A renormalized lower bound for a spin-½ chain with XXZ and X terms

Each site n ∈ ℤ has a spin ½, with Pauli matrices Xₙ, Yₙ, Zₙ, and

H = Σₙ [XₙXₙ₊₁Zₙ₊₂ − Xₙ].

Bound the ground-state energy per site, e, by consistent marginals that a matrix-product tensor compresses.

Bounds are rounded outwards (lower ones down, upper ones up). Gaps come from the printed numbers.

Take the matrix-product state with A(↑) = [[10, −4], [4, 8]] and A(↓) = [[15, 2], [−2, 4]]. On the entries 11, 12, 22 of a symmetric M, its transfer map M → ΣAMAᵀ is [[325, −20, 20], [10, 120, −24], [20, 48, 80]], with leading eigenvalue 326.01. Contracting with the left and right fixed points [[0.918, −0.035], [−0.035, 0.082]] and [[0.918, 0.035], [0.035, 0.082]] (shown rounded) gives ⟨XₙXₙ₊₁Zₙ₊₂⟩ = −0.3957 and ⟨Xₙ⟩ = 0.8883, so e ≤ −1.2840. Bond dimension χ = 32 gives e ≤ −1.295547. The best product state found has −1.253444, which puts the correlation energy at about 0.042103. Gaps to −1.295547, in brackets below, are fractions of that.

Minimizing the energy over density matrices of a window whose left and right marginals agree gives e ≥ −1.415 on 3 sites (284%), −1.339 on 4 (103%), −1.3008 on 5 (12%), −1.2970 on 6 (3.5%) and −1.2966 on 7 (2.5%), the last in 3 s.

Beyond six sites, keep only ω = (1⊗W⊗1)ρ(1⊗W⊗1)ᵀ, of side 4χ², where W sends the inner spins to the product of their matrices: ↑↑ → [[84, −72], [72, 48]], ↑↓ → [[158, 4], [44, 40]], ↓↑ → [[158, −44], [−4, 40]], ↓↓ → [[221, 38], [−38, 12]], and so on. If R and L multiply in one more spin's matrix on the right and on the left, the next length's ω′ ⪰ 0 has tr_right ω′ = (1⊗R)ω(1⊗R)ᵀ and tr_left ω′ = (L⊗1)ω(L⊗1)ᵀ. The true state meets all these conditions whatever the tensor, so each entry below is a lower bound on e. A column ends when it stalls, closes the gap or grows costly.

sites | side of ρ | the tensor above | a χ = 3 tensor with energy −1.295460 | a χ = 4 tensor with energy −1.295498
8 | 256 | −1.2969 (3.2%), 0.4 s | −1.295634 (0.21%), 0.6 s | −1.295616 (0.16%), 4 s
12 | 4096 | −1.2968 (3.0%), 0.5 s | −1.295569 (0.052%), 1 s | −1.295558 (0.026%), 13 s
16 | 65536 | −1.2968 (3.0%), 0.8 s | −1.295567 (0.048%), 2 s | −1.295556 (0.021%), 34 s
24 | 2²⁴ | not run | −1.295567 (0.048%), 5 s | −1.295556 (0.021%), 61 s

Compression leaves a gap of 0.000009 at best in this table, 117 times smaller than the 0.001053 of seven full sites. A random χ = 2 tensor gives −1.2968 (3.0%) on 12 sites. Altogether −1.295556 ≤ e ≤ −1.295547. The lower bound comes from the table's entry for 16 sites and χ = 4, and the upper from the state with χ = 32, by separate certificates that are not printed.

uncertified mean | optimum on 16 sites, χ = 4 | a trial state of large χ
XₙXₙ₊₁Zₙ₊₂ | −0.4244 | −0.4244
Xₙ | 0.8711 | 0.8712